Three-index inequalities that P, Q and G leave violated

Example 1: NaSi⁻ at 5.05 Å (triplet), in cc-pVDZ

NaSi⁻, with its nuclei 5.05 Å apart along z. We keep 6 electrons in 26 localized ROHF/cc-pVDZ orbitals of the triplet, and freeze 20 core electrons. Filled in Hartree–Fock: 1 = s(Na), 2 = s(Si). Half filled: 3 = px(Si), 4 = py(Si). Empty: 5 = px(Na), 6 = py(Na), 7 = pz(Na), 8 = pz(Si). Outer (empty, and beyond the valence shells): 9–17 = s, px, py, pz, dxy, dyz, dz², dxz, dx²−y² on Na; 18–26 = s, px, py, pz, dxy, dyz, dz², dxz, dx²−y² on Si.

H is the Hamiltonian in these orbitals, defined by its integrals rounded to doubles, and E₀ is its lowest triplet energy, in this finite basis and not the continuum. Energies are in millihartree, measured from the Hartree–Fock energy, rounded to −450.69945 hartree. Hartree–Fock means the solution that our iterations reach, which need not be the lowest. Bounds are proved, rounding errors included, and other numbers are only computed. The bounds are rounded outwards, and the windows between them come from the printed numbers. A solve can stop short of its optimum, usually by under 0.1 millihartree, so two solves of the same program can differ slightly.

A lower bound L comes from a semidefinite program that writes H − L as a sum of squares, plus terms that vanish at this electron number and spin. The P, Q and G conditions supply the squares O†O in which O is a sum of terms a_p a_q (P), of terms a†_p a†_q (Q), or of terms a†_p a_q and a constant (G). The T2′ condition supplies (C + u)†(C + u) + (C + v)(C + v)†, whose three-body parts cancel. Here C is a sum of cubic terms a†_p a_q a_r, and u and v are sums of single annihilators. The T1 condition supplies C†C + CC† with C a sum of terms a_p a_q a_r. We take the state with S_z = S, and call cubic terms doublet or quartet as they change S_z by ½ or 3/2. The quartet part of T2′ has no u or v, so it is plain T2. The dual program minimizes the energy over one- and two-electron density matrices that give the vanishing terms a zero mean and no allowed square a negative one. No real state need have these relaxed density matrices. A square's mean is a quadratic form in its coefficients, so each condition says that this form's matrix has no negative eigenvalue. To write it, we normal-order the terms with respect to Hartree–Fock, and count distinct products of spin-orbital operators as orthonormal.

An upper bound comes from a trial state, for which we try two or more choices of orbitals and starting point, suggested by a rough solve with the whole T2′ doublet, and keep the most promising. Apart from the bound, we compute the state's second-order perturbation correction, from a random sample of its terms if there are too many to sum.

A selected-CI trial state of about 200,000 determinants in natural orbitals gives E₀ ≤ −115.0, and second-order perturbation theory would lower its energy by less than 0.01. P, Q and G give E₀ ≥ −136.7, so the window between the bounds is 21.7 wide.

We show by hand that no state has the relaxed density matrices of P, Q and G. Any C that is cubic in creators and annihilators has {C†, C} = C†C + CC† ≥ 0, and this anticommutator is at most a two-electron operator. To find short C that violate it, we take the terms that weigh most in the lowest eigenvectors of the T1 and T2 matrices, up to 900 for each spin and symmetry, and run a beam search over sums of up to four of them. Here are a few, picked for both violation and variety, with their coefficients rounded to integers. Spin orbitals are written as an orbital's number and a spin, n is a†a, and means are in thousandths. Everything is real, so ⟨{B†, A}⟩ = ⟨{A†, B}⟩.

Inequality 1 is of type T1, on 3 = px(Si) and 4 = py(Si).
Let C = a4↑ a3↑ a3↓.
{C†, C} = 1 − n3↑ − n4↑ − n3↓ + n3↑ n4↑ + n3↑ n3↓ + n3↓ n4↑
operator | trial state | relaxed
n3↑ | 911.3 | 812.3
n4↑ | 911.3 | 812.3
n3↓ | 70.8 | 87.5
n3↑ n4↑ | 829.6 | 630.2
n3↑ n3↓ | 7.3 | 12.2
n3↓ n4↑ | 65.0 | 57.4
At the relaxed density matrices:
⟨{C†, C}⟩ = 1000 − 812.3 − 812.3 − 87.5 + 630.2 + 12.2 + 57.4 = −12.3
That is negative, where the trial state gives 8.5. Imposing T1 on this triple of orbitals, with every choice of spins, raises the lower bound by 0.02.

Inequality 2 is of type T2, on 1 = s(Na), 3 = px(Si), 4 = py(Si), 5 = px(Na) and 6 = py(Na).
Let A = a†4↓ a6↑ a1↑ and B = a†3↓ a5↑ a1↑.
{A†, A} = n4↓ + n1↑ n6↑ − n1↑ n4↓ − n4↓ n6↑
{B†, B} = n3↓ + n1↑ n5↑ − n1↑ n3↓ − n3↓ n5↑
{A†, B} = −a†6↑ a†3↓ a4↓ a5↑
operator | trial state | relaxed
n4↓ | 70.8 | 87.5
n1↑ n6↑ | 1.8 | 4.3
n1↑ n4↓ | 61.6 | 81.8
n4↓ n6↑ | 0.3 | 8.8
a†6↑ a†3↓ a4↓ a5↑ | −0.5 | −8.6
n3↓ | 70.8 | 87.5
n1↑ n5↑ | 1.8 | 4.3
n1↑ n3↓ | 61.6 | 81.8
n3↓ n5↑ | 0.3 | 8.8
At the relaxed density matrices:
⟨{A†, A}⟩ = 87.5 + 4.3 − 81.8 − 8.8 = 1.2
⟨{B†, B}⟩ = 87.5 + 4.3 − 81.8 − 8.8 = 1.2
⟨{A†, B}⟩ = 8.6
Take C = A − B. Then ⟨{C†, C}⟩ = 1.2 + 1.2 − 2·8.6 = −14.8.
That is negative, where the trial state gives 20.4. Imposing T2′ on these triples of orbitals, with every choice of spins and any u and v, raises the lower bound by less than 0.01.

Inequality 3 is of type T1, on 3 = px(Si), 4 = py(Si), 5 = px(Na), 6 = py(Na), 22 = outer dxy(Si) and 26 = outer dx²−y²(Si).
Let A = a6↑ a4↑ a3↑, B = a6↑ a5↑ a4↑ and D = a26↑ a22↑ a6↑.
{A†, A} = 1 − n3↑ − n4↑ − n6↑ + n3↑ n4↑ + n3↑ n6↑ + n4↑ n6↑
{B†, B} = 1 − n4↑ − n5↑ − n6↑ + n4↑ n5↑ + n4↑ n6↑ + n5↑ n6↑
{D†, D} = 1 − n6↑ − n22↑ − n26↑ + n6↑ n22↑ + n6↑ n26↑ + n22↑ n26↑
{A†, B} = a†3↑ a5↑ − n4↑ a†3↑ a5↑ − n6↑ a†3↑ a5↑
{A†, D} = a†3↑ a†4↑ a26↑ a22↑
{B†, D} = a†4↑ a†5↑ a26↑ a22↑
operator | trial state | relaxed
n3↑ | 911.28 | 812.28
n4↑ | 911.28 | 812.27
n6↑ | 8.55 | 32.70
n3↑ n4↑ | 829.56 | 630.23
n3↑ n6↑ | 7.71 | 21.34
n4↑ n6↑ | 4.10 | 2.40
a†3↑ a5↑ | 51.25 | 52.49
n4↑ a†3↑ a5↑ | 45.55 | 38.69
n6↑ a†3↑ a5↑ | −0.13 | 1.00
a†3↑ a†4↑ a26↑ a22↑ | 35.97 | 39.47
n5↑ | 8.55 | 32.70
n4↑ n5↑ | 7.71 | 21.35
n5↑ n6↑ | 0.01 | 0.25
a†4↑ a†5↑ a26↑ a22↑ | −1.85 | −1.90
n22↑ | 10.42 | 11.98
n26↑ | 10.42 | 11.98
n6↑ n22↑ | 0.08 | 4.22
n6↑ n26↑ | 0.08 | 4.22
n22↑ n26↑ | 1.62 | 2.56
At the relaxed density matrices:
⟨{A†, A}⟩ = 1000 − 812.28 − 812.27 − 32.70 + 630.23 + 21.34 + 2.40 = −3.28
⟨{B†, B}⟩ = 1000 − 812.27 − 32.70 − 32.70 + 21.35 + 2.40 + 0.25 = 146.33
⟨{D†, D}⟩ = 1000 − 32.70 − 11.98 − 11.98 + 4.22 + 4.22 + 2.56 = 954.34
⟨{A†, B}⟩ = 52.49 − 38.69 − 1.00 = 12.80
⟨{A†, D}⟩ = 39.47
⟨{B†, D}⟩ = −1.90
Take C = 15A − B − D. Then ⟨{C†, C}⟩ = −225·3.28 + 146.33 + 954.34 − 30·12.80 − 30·39.47 − 2·1.90 = −1209.23.
That is negative, where the trial state gives 2106.63. Imposing T1 on these triples of orbitals, with every choice of spins, raises the lower bound by less than 0.01.

Inequality 4 is of type T1, on 3 = px(Si), 4 = py(Si), 6 = py(Na), 22 = outer dxy(Si) and 26 = outer dx²−y²(Si).
Let A = a4↑ a3↑ a4↓, B = a6↑ a3↑ a4↓ and D = a26↑ a22↑ a4↓.
{A†, A} = 1 − n3↑ − n4↑ − n4↓ + n3↑ n4↑ + n3↑ n4↓ + n4↑ n4↓
{B†, B} = 1 − n3↑ − n6↑ − n4↓ + n3↑ n6↑ + n3↑ n4↓ + n4↓ n6↑
{D†, D} = 1 − n22↑ − n26↑ − n4↓ + n22↑ n26↑ + n4↓ n22↑ + n4↓ n26↑
{A†, B} = −a†4↑ a6↑ + n3↑ a†4↑ a6↑ + n4↓ a†4↑ a6↑
{A†, D} = a†3↑ a†4↑ a26↑ a22↑
{B†, D} = a†3↑ a†6↑ a26↑ a22↑
operator | trial state | relaxed
n3↑ | 911.28 | 812.28
n4↑ | 911.28 | 812.27
n4↓ | 70.76 | 87.54
n3↑ n4↑ | 829.56 | 630.23
n3↑ n4↓ | 65.04 | 57.43
n4↑ n4↓ | 7.26 | 12.24
a†4↑ a6↑ | 51.25 | 52.49
n3↑ a†4↑ a6↑ | 45.55 | 38.68
n4↓ a†4↑ a6↑ | 0.46 | 2.59
a†3↑ a†4↑ a26↑ a22↑ | 35.97 | 39.47
n6↑ | 8.55 | 32.70
n3↑ n6↑ | 7.71 | 21.34
n4↓ n6↑ | 0.29 | 8.79
a†3↑ a†6↑ a26↑ a22↑ | 1.85 | 1.90
n22↑ | 10.42 | 11.98
n26↑ | 10.42 | 11.98
n22↑ n26↑ | 1.62 | 2.56
n4↓ n22↑ | 3.46 | 6.37
n4↓ n26↑ | 3.46 | 6.38
At the relaxed density matrices:
⟨{A†, A}⟩ = 1000 − 812.28 − 812.27 − 87.54 + 630.23 + 57.43 + 12.24 = −12.19
⟨{B†, B}⟩ = 1000 − 812.28 − 32.70 − 87.54 + 21.34 + 57.43 + 8.79 = 155.04
⟨{D†, D}⟩ = 1000 − 11.98 − 11.98 − 87.54 + 2.56 + 6.37 + 6.38 = 903.81
⟨{A†, B}⟩ = −52.49 + 38.68 + 2.59 = −11.22
⟨{A†, D}⟩ = 39.47
⟨{B†, D}⟩ = 1.90
Take C = 15A + B − D. Then ⟨{C†, C}⟩ = −225·12.19 + 155.04 + 903.81 − 30·11.22 − 30·39.47 − 2·1.90 = −3208.40.
That is negative, where the trial state gives 1680.89. Imposing T1 on these triples of orbitals, with every choice of spins, raises the lower bound by 0.02.

Inequality 5 is of type T2, on 1 = s(Na), 2 = s(Si), 3 = px(Si), 7 = pz(Na) and 8 = pz(Si).
Let A = a†1↑ a3↓ a2↓, B = a†8↑ a3↓ a2↓ and D = a†7↑ a3↓ a2↓.
{A†, A} = n1↑ − n1↑ n2↓ − n1↑ n3↓ + n2↓ n3↓
{B†, B} = n8↑ − n2↓ n8↑ − n3↓ n8↑ + n2↓ n3↓
{D†, D} = n7↑ − n2↓ n7↑ − n3↓ n7↑ + n2↓ n3↓
{A†, B} = a†8↑ a1↑ − n2↓ a†8↑ a1↑ − n3↓ a†8↑ a1↑
{A†, D} = a†7↑ a1↑ − n2↓ a†7↑ a1↑ − n3↓ a†7↑ a1↑
{B†, D} = a†7↑ a8↑ − n2↓ a†7↑ a8↑ − n3↓ a†7↑ a8↑
operator | trial state | relaxed
n1↑ | 586.52 | 647.09
n1↑ n2↓ | 558.88 | 637.52
n1↑ n3↓ | 61.55 | 81.76
n2↓ n3↓ | 57.35 | 67.54
a†8↑ a1↑ | −332.02 | −200.46
n2↓ a†8↑ a1↑ | −318.94 | −196.44
n3↓ a†8↑ a1↑ | −7.20 | 6.21
a†7↑ a1↑ | 65.82 | 4.96
n2↓ a†7↑ a1↑ | 62.41 | 5.21
n3↓ a†7↑ a1↑ | −8.53 | −8.52
n8↑ | 433.74 | 530.14
n2↓ n8↑ | 409.62 | 503.58
n3↓ n8↑ | 50.51 | 57.93
a†7↑ a8↑ | −153.21 | −140.02
n2↓ a†7↑ a8↑ | −147.63 | −133.85
n3↓ a†7↑ a8↑ | −23.24 | −21.34
n7↑ | 73.68 | 70.34
n2↓ n7↑ | 69.60 | 55.08
n3↓ n7↑ | 13.79 | 15.59
At the relaxed density matrices:
⟨{A†, A}⟩ = 647.09 − 637.52 − 81.76 + 67.54 = −4.65
⟨{B†, B}⟩ = 530.14 − 503.58 − 57.93 + 67.54 = 36.17
⟨{D†, D}⟩ = 70.34 − 55.08 − 15.59 + 67.54 = 67.21
⟨{A†, B}⟩ = −200.46 + 196.44 − 6.21 = −10.23
⟨{A†, D}⟩ = 4.96 − 5.21 + 8.52 = 8.27
⟨{B†, D}⟩ = −140.02 + 133.85 + 21.34 = 15.17
Take C = 4A + B − D. Then ⟨{C†, C}⟩ = −16·4.65 + 36.17 + 67.21 − 8·10.23 − 8·8.27 − 2·15.17 = −149.36.
That is negative, where the trial state gives 275.76. Imposing T2′ on these triples of orbitals, with every choice of spins and any u and v, raises the lower bound by 0.08.

Now we try longer operators. For each condition below we find the lowest eigenvector of its whole matrix at the relaxed density matrices of P, Q and G. We rank its cubic terms by their squared coefficient times their diagonal element's height above that eigenvalue. We take the highest, with every choice of spins on the same orbitals, and impose the condition on those alone, with any u and v for T2′. The eigenvalues are those of that smaller matrix, in thousandths. A negative eigenvalue is a violation, and any above −0.05 is shown as 0.

T1 doublet:
cubic terms | lowest eigenvalue | fifth | E₀ ≥ | gain
30 | −20.3 | 0 | −136.5 | 0.2
108 | −25.8 | 0 | −136.3 | 0.4
288 | −27.0 | 0 | −136.2 | 0.5
956 | −27.2 | −2.8 | −136.2 | 0.5
2704 | −27.2 | −3.2 | −136.2 | 0.5
16900 (all) | −27.2 | −20.9 | −134.4 | 2.3

T2 quartet:
cubic terms | lowest eigenvalue | fifth | E₀ ≥ | gain
20 | −14.1 | 0 | −136.7 | 0.0
60 | −15.8 | 0 | −136.6 | 0.1
200 | −16.6 | −1.0 | −136.5 | 0.2
600 | −16.7 | −3.0 | −136.4 | 0.3
2000 | −16.8 | −8.0 | −135.3 | 1.4
16900 (all) | −16.8 | −15.2 | −131.5 | 5.2

T2′ doublet:
cubic terms | lowest eigenvalue | fifth | E₀ ≥ | gain
50 | −1.0 | 0 | −136.7 | 0.0
130 | −30.5 | 0 | −134.6 | 2.1
354 | −43.6 | −4.2 | −131.8 | 4.9
1014 | −47.7 | −12.8 | −129.2 | 7.5
3302 | −49.0 | −21.9 | −125.5 | 11.2
8410 | −49.2 | −24.6 | −122.7 | 14.0
52052 (all) | −49.2 | −24.6 | −118.9 | 17.8

Example 2: SiC at 2.90 Å (triplet), in cc-pVDZ

The definitions and methods carry over from above, with every symbol now referring to this example.

SiC, with its nuclei 2.90 Å apart along z. We keep 8 electrons in 26 localized ROHF/cc-pVDZ orbitals of the triplet, and freeze 12 core electrons. Filled in Hartree–Fock: 1 = s(Si), 2 = px(Si), 3 = s(C). Half filled: 4 = pz(C), 5 = py(C). Empty: 6 = py(Si), 7 = pz(Si), 8 = px(C). Outer (empty, and beyond the valence shells): 9–17 = s, px, py, pz, dxy, dyz, dz², dxz, dx²−y² on Si; 18–26 = s, px, py, pz, dxy, dyz, dz², dxz, dx²−y² on C.

Energies are in millihartree, measured from the Hartree–Fock energy, rounded to −326.47871 hartree.

A selected-CI trial state of about 1 million determinants in localized orbitals gives E₀ ≤ −216.7, and second-order perturbation theory would lower its energy by 0.13. P, Q and G give E₀ ≥ −290.6, so the window between the bounds is 73.9 wide.

Inequality 1 is of type T2, on 1 = s(Si) and 2 = px(Si).
Let C = a†1↓ a2↑ a1↑.
{C†, C} = n1↓ + n1↑ n2↑ − n1↑ n1↓ − n1↓ n2↑
operator | trial state | relaxed
n1↓ | 950.0 | 940.5
n1↑ n2↑ | 387.6 | 513.2
n1↑ n1↓ | 934.1 | 937.4
n1↓ n2↑ | 385.8 | 519.9
At the relaxed density matrices:
⟨{C†, C}⟩ = 940.5 + 513.2 − 937.4 − 519.9 = −3.6
That is negative, where the trial state gives 17.7. Imposing T2′ on this triple of orbitals, with every choice of spins and any u and v, raises the lower bound by less than 0.01.

Inequality 2 is of type T1, on 1 = s(Si), 2 = px(Si) and 8 = px(C).
Let A = a8↑ a2↑ a2↓ and B = a8↑ a1↑ a1↓.
{A†, A} = 1 − n2↑ − n8↑ − n2↓ + n2↑ n8↑ + n2↑ n2↓ + n2↓ n8↑
{B†, B} = 1 − n1↑ − n8↑ − n1↓ + n1↑ n8↑ + n1↑ n1↓ + n1↓ n8↑
{A†, B} = a†2↑ a†2↓ a1↓ a1↑
operator | trial state | relaxed
n2↑ | 411.50 | 539.28
n8↑ | 509.56 | 475.48
n2↓ | 25.60 | 205.93
n2↑ n8↑ | 19.76 | 49.98
n2↑ n2↓ | 11.97 | 46.25
n2↓ n8↑ | 13.02 | 121.14
a†2↑ a†2↓ a1↓ a1↑ | −68.15 | −55.69
n1↑ | 961.14 | 949.09
n1↓ | 949.98 | 940.50
n1↑ n8↑ | 485.62 | 442.91
n1↑ n1↓ | 934.05 | 937.42
n1↓ n8↑ | 483.17 | 429.82
At the relaxed density matrices:
⟨{A†, A}⟩ = 1000 − 539.28 − 475.48 − 205.93 + 49.98 + 46.25 + 121.14 = −3.32
⟨{B†, B}⟩ = 1000 − 949.09 − 475.48 − 940.50 + 442.91 + 937.42 + 429.82 = 445.08
⟨{A†, B}⟩ = −55.69
Take C = 6A + B. Then ⟨{C†, C}⟩ = −36·3.32 + 445.08 − 12·55.69 = −342.72.
That is negative, where the trial state gives 3195.60. Imposing T1 on these triples of orbitals, with every choice of spins, raises the lower bound by less than 0.01.

Inequality 3 is of type T2, on 1 = s(Si), 5 = py(C) and 6 = py(Si).
Let A = a†1↑ a5↑ a1↓ and B = a†1↑ a6↑ a1↓.
{A†, A} = n1↑ − n1↑ n5↑ − n1↑ n1↓ + n1↓ n5↑
{B†, B} = n1↑ − n1↑ n6↑ − n1↑ n1↓ + n1↓ n6↑
{A†, B} = −n1↑ a†5↑ a6↑ + n1↓ a†5↑ a6↑
operator | trial state | relaxed
n1↑ | 961.1 | 949.1
n1↑ n5↑ | 651.6 | 562.1
n1↑ n1↓ | 934.1 | 937.4
n1↓ n5↑ | 650.2 | 556.2
n1↑ a†5↑ a6↑ | 175.6 | 222.0
n1↓ a†5↑ a6↑ | 175.2 | 238.5
n1↑ n6↑ | 407.6 | 394.1
n1↓ n6↑ | 404.3 | 393.8
At the relaxed density matrices:
⟨{A†, A}⟩ = 949.1 − 562.1 − 937.4 + 556.2 = 5.8
⟨{B†, B}⟩ = 949.1 − 394.1 − 937.4 + 393.8 = 11.4
⟨{A†, B}⟩ = −222.0 + 238.5 = 16.5
Take C = A − B. Then ⟨{C†, C}⟩ = 5.8 + 11.4 − 2·16.5 = −15.8.
That is negative, where the trial state gives 50.1. Imposing T2′ on these triples of orbitals, with every choice of spins and any u and v, raises the lower bound by 0.04.

Inequality 4 is of type T2, on 1 = s(Si), 5 = py(C) and 6 = py(Si).
Let A = a†1↓ a6↑ a1↑ and B = a†1↓ a5↑ a1↑.
{A†, A} = n1↓ + n1↑ n6↑ − n1↑ n1↓ − n1↓ n6↑
{B†, B} = n1↓ + n1↑ n5↑ − n1↑ n1↓ − n1↓ n5↑
{A†, B} = n1↑ a†6↑ a5↑ − n1↓ a†6↑ a5↑
operator | trial state | relaxed
n1↓ | 950.0 | 940.5
n1↑ n6↑ | 407.6 | 394.1
n1↑ n1↓ | 934.1 | 937.4
n1↓ n6↑ | 404.3 | 393.8
n1↑ a†6↑ a5↑ | 175.6 | 222.0
n1↓ a†6↑ a5↑ | 175.2 | 238.5
n1↑ n5↑ | 651.6 | 562.1
n1↓ n5↑ | 650.2 | 556.2
At the relaxed density matrices:
⟨{A†, A}⟩ = 940.5 + 394.1 − 937.4 − 393.8 = 3.4
⟨{B†, B}⟩ = 940.5 + 562.1 − 937.4 − 556.2 = 9.0
⟨{A†, B}⟩ = 222.0 − 238.5 = −16.5
Take C = A + B. Then ⟨{C†, C}⟩ = 3.4 + 9.0 − 2·16.5 = −20.6.
That is negative, where the trial state gives 37.3. Imposing T2′ on these triples of orbitals, with every choice of spins and any u and v, raises the lower bound by 0.04.

Inequality 5 is of type T1, on 1 = s(Si), 5 = py(C) and 6 = py(Si).
Let A = a6↑ a5↑ a6↓, B = a6↑ a5↑ a5↓ and D = a5↑ a1↑ a1↓.
{A†, A} = 1 − n5↑ − n6↑ − n6↓ + n5↑ n6↑ + n5↑ n6↓ + n6↑ n6↓
{B†, B} = 1 − n5↑ − n6↑ − n5↓ + n5↑ n6↑ + n5↑ n5↓ + n5↓ n6↑
{D†, D} = 1 − n1↑ − n5↑ − n1↓ + n1↑ n5↑ + n1↑ n1↓ + n1↓ n5↑
{A†, B} = −a†6↓ a5↓ + n5↑ a†6↓ a5↓ + n6↑ a†6↓ a5↓
{A†, D} = −a†6↑ a†6↓ a1↓ a1↑
{B†, D} = −a†6↑ a†5↓ a1↓ a1↑
operator | trial state | relaxed
n5↑ | 680.90 | 594.50
n6↑ | 423.56 | 420.96
n6↓ | 543.92 | 182.55
n5↑ n6↑ | 124.44 | 49.97
n5↑ n6↓ | 499.19 | 137.58
n6↑ n6↓ | 37.32 | 9.88
a†6↓ a5↓ | 186.85 | 53.81
n5↑ a†6↓ a5↓ | 136.62 | 38.40
n6↑ a†6↓ a5↓ | 48.92 | 8.74
a†6↑ a†6↓ a1↓ a1↑ | −3.40 | −73.06
n5↓ | 322.33 | 147.14
n5↑ n5↓ | 52.28 | 21.55
n5↓ n6↑ | 263.42 | 96.72
a†6↑ a†5↓ a1↓ a1↑ | 11.12 | 2.08
n1↑ | 961.14 | 949.09
n1↓ | 949.98 | 940.50
n1↑ n5↑ | 651.63 | 562.05
n1↑ n1↓ | 934.05 | 937.42
n1↓ n5↑ | 650.18 | 556.19
At the relaxed density matrices:
⟨{A†, A}⟩ = 1000 − 594.50 − 420.96 − 182.55 + 49.97 + 137.58 + 9.88 = −0.58
⟨{B†, B}⟩ = 1000 − 594.50 − 420.96 − 147.14 + 49.97 + 21.55 + 96.72 = 5.64
⟨{D†, D}⟩ = 1000 − 949.09 − 594.50 − 940.50 + 562.05 + 937.42 + 556.19 = 571.57
⟨{A†, B}⟩ = −53.81 + 38.40 + 8.74 = −6.67
⟨{A†, D}⟩ = 73.06
⟨{B†, D}⟩ = −2.08
Take C = 6A + 2B − D. Then ⟨{C†, C}⟩ = −36·0.58 + 4·5.64 + 571.57 − 24·6.67 − 12·73.06 + 4·2.08 = −455.23.
That is negative, where the trial state gives 1122.00. Imposing T1 on these triples of orbitals, with every choice of spins, raises the lower bound by less than 0.01.

Inequality 6 is of type T2, on 1 = s(Si), 2 = px(Si), 3 = s(C), 4 = pz(C) and 8 = px(C).
Let A = a†1↑ a8↑ a1↓, B = a†1↑ a2↑ a1↓, D = a†3↑ a2↑ a1↓ and F = a†1↑ a2↑ a4↓.
{A†, A} = n1↑ − n1↑ n8↑ − n1↑ n1↓ + n1↓ n8↑
{B†, B} = n1↑ − n1↑ n2↑ − n1↑ n1↓ + n1↓ n2↑
{D†, D} = n3↑ − n2↑ n3↑ + n1↓ n2↑ − n1↓ n3↑
{F†, F} = n1↑ − n1↑ n2↑ − n1↑ n4↓ + n2↑ n4↓
{A†, B} = −n1↑ a†8↑ a2↑ + n1↓ a†8↑ a2↑
{A†, D} = −a†3↑ a†8↑ a2↑ a1↑
{A†, F} = a†8↑ a†1↓ a4↓ a2↑
{B†, D} = a†3↑ a1↑ − n2↑ a†3↑ a1↑ − n1↓ a†3↑ a1↑
{B†, F} = −n1↑ a†1↓ a4↓ + n2↑ a†1↓ a4↓
{D†, F} = −a†1↑ a†1↓ a4↓ a3↑
operator | trial state | relaxed
n1↑ | 961.14 | 949.09
n1↑ n8↑ | 485.62 | 442.91
n1↑ n1↓ | 934.05 | 937.42
n1↓ n8↑ | 483.17 | 429.82
n1↑ a†8↑ a2↑ | 315.10 | 234.36
n1↓ a†8↑ a2↑ | 314.28 | 247.65
a†3↑ a†8↑ a2↑ a1↑ | 0.95 | −5.56
a†8↑ a†1↓ a4↓ a2↑ | −21.23 | −32.70
n1↑ n2↑ | 387.60 | 513.19
n1↓ n2↑ | 385.79 | 519.94
a†3↑ a1↑ | 6.30 | 6.99
n2↑ a†3↑ a1↑ | 2.55 | 3.95
n1↓ a†3↑ a1↑ | 4.81 | 3.08
n1↑ a†1↓ a4↓ | −8.67 | −30.05
n2↑ a†1↓ a4↓ | −12.56 | −31.08
n3↑ | 970.30 | 952.05
n2↑ n3↑ | 400.00 | 511.72
n1↓ n3↑ | 922.10 | 918.26
a†1↑ a†1↓ a4↓ a3↑ | −0.19 | −2.47
n1↑ n4↓ | 41.73 | 239.64
n2↑ n4↓ | 29.22 | 163.52
At the relaxed density matrices:
⟨{A†, A}⟩ = 949.09 − 442.91 − 937.42 + 429.82 = −1.42
⟨{B†, B}⟩ = 949.09 − 513.19 − 937.42 + 519.94 = 18.42
⟨{D†, D}⟩ = 952.05 − 511.72 + 519.94 − 918.26 = 42.01
⟨{F†, F}⟩ = 949.09 − 513.19 − 239.64 + 163.52 = 359.78
⟨{A†, B}⟩ = −234.36 + 247.65 = 13.29
⟨{A†, D}⟩ = 5.56
⟨{A†, F}⟩ = −32.70
⟨{B†, D}⟩ = 6.99 − 3.95 − 3.08 = −0.04
⟨{B†, F}⟩ = 30.05 − 31.08 = −1.03
⟨{D†, F}⟩ = 2.47
Take C = 8A − 4B − D + F. Then ⟨{C†, C}⟩ = −64·1.42 + 16·18.42 + 42.01 + 359.78 − 64·13.29 − 16·5.56 − 16·32.70 − 8·0.04 + 8·1.03 − 2·2.47 = −854.11.
That is negative, where the trial state gives 2326.72. Imposing T2′ on these triples of orbitals, with every choice of spins and any u and v, raises the lower bound by 0.05.

Now we try longer operators.

T1 doublet:
cubic terms | lowest eigenvalue | fifth | E₀ ≥ | gain
36 | −37.9 | 0 | −290.4 | 0.2
80 | −54.9 | 0 | −290.3 | 0.3
332 | −57.3 | −4.4 | −290.0 | 0.6
920 | −58.1 | −10.1 | −289.8 | 0.8
2586 | −58.2 | −11.1 | −289.6 | 1.0
16900 (all) | −58.2 | −27.3 | −286.8 | 3.8

T1 quartet:
cubic terms | lowest eigenvalue | fifth | E₀ ≥ | gain
20 | 0 | 0 | −290.6 | 0.0
60 | 0 | 0 | −290.6 | 0.0
200 | −1.0 | 0 | −290.6 | 0.0
600 | −1.5 | 0 | −290.6 | 0.0
5200 (all) | −1.5 | 0 | −290.6 | 0.0

T2 quartet:
cubic terms | lowest eigenvalue | fifth | E₀ ≥ | gain
20 | −14.9 | 0 | −290.4 | 0.2
60 | −18.1 | −4.7 | −290.3 | 0.3
200 | −19.9 | −7.5 | −290.1 | 0.5
600 | −20.8 | −11.6 | −289.7 | 0.9
2000 | −21.0 | −13.4 | −287.8 | 2.8
16900 (all) | −21.1 | −17.3 | −279.4 | 11.2

T2′ doublet:
cubic terms | lowest eigenvalue | fifth | E₀ ≥ | gain
42 | −6.4 | 0 | −290.5 | 0.1
132 | −39.6 | 0 | −289.2 | 1.4
358 | −65.7 | −17.9 | −284.2 | 6.4
1066 | −76.5 | −40.5 | −275.3 | 15.3
3318 | −81.6 | −55.2 | −265.2 | 25.4
8226 | −82.3 | −58.9 | −251.6 | 39.0
52052 (all) | −82.3 | −61.1 | −235.7 | 54.9